Weighted clusters for the mixed-field Ising antiferromagnet on the trellis lattice with centred triangles, J = (1, 1, 1, 1, 1), g = 2.5, h = 1

Spins 1/2 with Pauli matrices X, Y, Z sit on the infinite trellis lattice with centred triangles. Its 2D cell has four sites (A1, A2, B1, B2), and A1(1,0) is A1 shifted by (1,0) cells. Each cell's eleven bonds form five symmetry classes:
class 1, J₁ = 1: A1–A1(1,0), A2–A2(1,0) (making chains)
class 2, J₂ = 1: A1–A2, A1–A2(1,0) (making chains)
class 3, J₃ = 1: A1–A2(0,1) (making dimers)
class 4, J₄ = 1: A1–B1, A2–B2 (spokes, making dimers)
class 5, J₅ = 1: A1–B2, A1–B2(1,0), A2–B1, A2–B1(−1,0) (spokes, making chains)
H = Σ J ZᵢZⱼ − h Σ Xᵢ − g Σ Zᵢ counts each bond once, with g = 2.5 and h = 1. Bound the ground-state energy per site, e.

Bounds are rounded outwards (lower ones down, upper ones up). Gaps and percentages come from the printed numbers.

Let z₁, z₂, z₃, z₄, z₅ be the means of ⟨ZZ⟩ over each class, x(A), x(B) those of ⟨X⟩ over each letter's sites and m(A), m(B) those of ⟨Z⟩ over each letter's sites. Then e = 0.5 z₁ + 0.5 z₂ + 0.25 z₃ + 0.5 z₄ + z₅ − 0.5 x(A) − 0.5 x(B) − 1.25 m(A) − 1.25 m(B). A site's X term anticommutes with its half of its bonds plus its Z term, of norm 6.5 at an A site and 4 at a B site. Their squares add, so e ≥ −(1/2)√(1² + 6.5²) − (1/2)√(1² + 4²) ≥ −5.3498.

Any state bounds e from above. These repeat a unit along the given cell vectors, perhaps with commuting or disjoint gates on top, so that interval arithmetic can evaluate them on the infinite lattice.
optimized unit | repeated by | e ≤
eight unentangled spins | (2,0) (1,−1) | −2.1926
eight spins with 22 commuting gates exp(−iθSᶻSᶻ), one a bond, in local axes | (2,0) (1,−1) | −2.1972
one 16-site and one 8-site cluster | (2,1) (2,−2) | −2.1965
one 16-site cluster joined by three 4-site gates | (3,−1) (1,1) | −2.1974

For Anderson's cluster bound, spread one cell's total couplings, 2 for z₁, 2 for z₂, 1 for z₃, 2 for z₄, 4 for z₅, −2 for x(A), −2 for x(B), −5 for m(A) and −5 for m(B), over the matching terms in a cluster, to make an operator W. Averaged over its symmetry copies, ⟨W⟩ = 4e in the ground state, so e ≥ λ/4 for its lowest eigenvalue λ. The weights can be tuned, and other terms added with weights that cancel over equivalent places, since neither changes that average. These are five of 35 clusters tried with tuned weights, each the best trade-off of bound and simplicity in its size range, except IV, picked as a weaker contrast:
I, B1 with its three neighbours and three further sites: B1, A1, A2, A2(1,0), A1(0,−1), A1(1,−1), B2(1,−1)
II, A1 with its eight neighbours: A1, B1, A2(0,1), A2, A2(1,0), B2, B2(1,0), A1(1,0), A1(−1,0)
III, A1 with its eight neighbours and two further sites: A1, B1, A2(0,1), A2, A2(1,0), B2, B2(1,0), A1(1,0), A1(−1,0), A2(1,1), A2(−1,1)
IV, a triangle with seven of its eleven neighbours and one further site: A1, B2, A1(−1,0), A2, A2(0,1), A2(−1,1), A1(−1,1), A2(1,0), A2(−1,0), B2(1,0), B2(−1,0)
V, A1 with its eight neighbours and three further sites: A1, B1, A2(0,1), B2(0,1), A2, A2(1,0), B2, B2(1,0), A1(1,0), A1(−1,0), A2(1,1), A2(−1,1)

The table has certified lower bounds on e, with the number of free weights in brackets. The gap is from a row's best bound to the best trial state's energy, relative to that energy's magnitude, 2.1974.
cluster | sites | bonds by class | equal weights | tuned weights | added pair terms | added three-site terms | gap | seconds
I | 7 | 2+2+2+1+4 | −2.4342 | −2.2265 (8) | −2.2261 (24) | −2.2260 (100) | 1.3% | 1
II | 9 | 3+4+1+3+6 | −2.8149 | −2.2189 (13) | −2.2171 (43) | not run | 0.90% | 0.9
III | 11 | 5+4+3+3+6 | −2.5691 | −2.2102 (17) | −2.2066 (75) | not run | 0.42% | 9
IV | 11 | 4+6+2+3+4 | −2.7410 | −2.2251 (16) | −2.2208 (66) | not run | 1.1% | 15
V | 12 | 5+4+3+4+6 | −2.4835 | −2.2102 (20) | not run | not run | 0.58% | 7
On III, tuned weights close 97% of the gap from −2.5691 and added pair terms 0.97%.

Number the sites of I from 1 to 7. Each row's terms share its weight evenly.
for | terms | equal weight | mean in a ground state of that W | tuned weight
z₁ | 3–4 | 1 | −0.647 | 2.126
z₁ | 5–6 | 1 | −0.873 | −0.126
z₂ | 2–3, 2–4 | 2 | −0.159 | 2
z₃ | 3–5, 4–6 | 1 | −0.758 | 1
z₄ | 1–2 | 2 | −0.893 | 2
z₅ | 1–3, 1–4 | 2 | 0.148 | 3.98
z₅ | 5–7, 6–7 | 2 | −0.012 | 0.02
x(A) | 2 | −0.4 | 0.382 | 0
x(A) | 3, 4 | −0.8 | 0.514 | −1.891
x(A) | 5, 6 | −0.8 | 0.400 | −0.109
x(B) | 1 | −1 | 0.264 | −1.999
x(B) | 7 | −1 | 0.378 | −0.001
m(A) | 2 | −1 | −0.913 | −1.806
m(A) | 3, 4 | −2 | 0.160 | −3.252
m(A) | 5, 6 | −2 | −0.006 | 0.058
m(B) | 1 | −2.5 | 0.958 | −4.996
m(B) | 7 | −2.5 | 0.924 | −0.004
Equal weights let m(A) be −0.913 on site 2 but 0.160 on the equivalent site 3. Tuning gives these two terms the weights −1.8 and −1.6, and both means become −0.017 in a mixture of the tuned W's lowest states. With these rounded weights, interval Cholesky factorization proves W ≥ −8.9065, so e ≥ −2.2267. The table's −2.2265 comes from a separate certificate, with the weights tuned to seven decimals.

The best lower bound is the table's entry for III with added pair terms, whose certificate isn't printed. So −2.2066 ≤ e ≤ −2.1974, which is 0.0048 to 0.0140 below the unentangled state's −2.1926. Diagonalizing 16 sites with periods (3,−1) (1,1) gives an uncertified −2.1980.
uncertified mean | optimum of cluster III | best trial state | difference × coefficient in e
z₁ | −0.8143 | −0.8725 | −0.0291
z₂ | −0.0375 | −0.0025 | 0.0175
z₃ | −0.8251 | −0.8718 | −0.0117
z₄ | −0.0667 | −0.0675 | −0.0004
z₅ | −0.0151 | −0.0109 | 0.0042
x(A) | 0.4180 | 0.3540 | 0.0320
x(B) | 0.4123 | 0.4149 | −0.0013
m(A) | −0.0095 | −0.0062 | −0.0041
m(B) | 0.8981 | 0.8964 | 0.0021
The last column adds up to 0.0092, which is cluster III's gap.

Retuning cluster III, without added terms, at other values of h gives these bounds, beside some of its uncertified means:
h | e ≥ | x(A) | x(B)
0.25 | −2.0132 | 0.09 | 0.12
0.5 | −2.0525 | 0.19 | 0.23
0.75 | −2.1178 | 0.30 | 0.33
1.25 | −2.3305 | 0.58 | 0.49
1.5 | −2.4759 | 0.69 | 0.56
2 | −2.8209 | 0.82 | 0.67
Used as a trial state at another h, the original ground state has energy e + (−0.5 x(A) − 0.5 x(B))(h − 1), which can't be below that row's bound. Since e ≤ −2.1974, h = 1.25 gives 0.5 x(A) + 0.5 x(B) ≤ (−2.3305 + 2.1974)/(−0.25) ≤ 0.533 and h = 0.75 gives 0.5 x(A) + 0.5 x(B) ≥ (−2.1178 + 2.1974)/0.25 ≥ 0.318.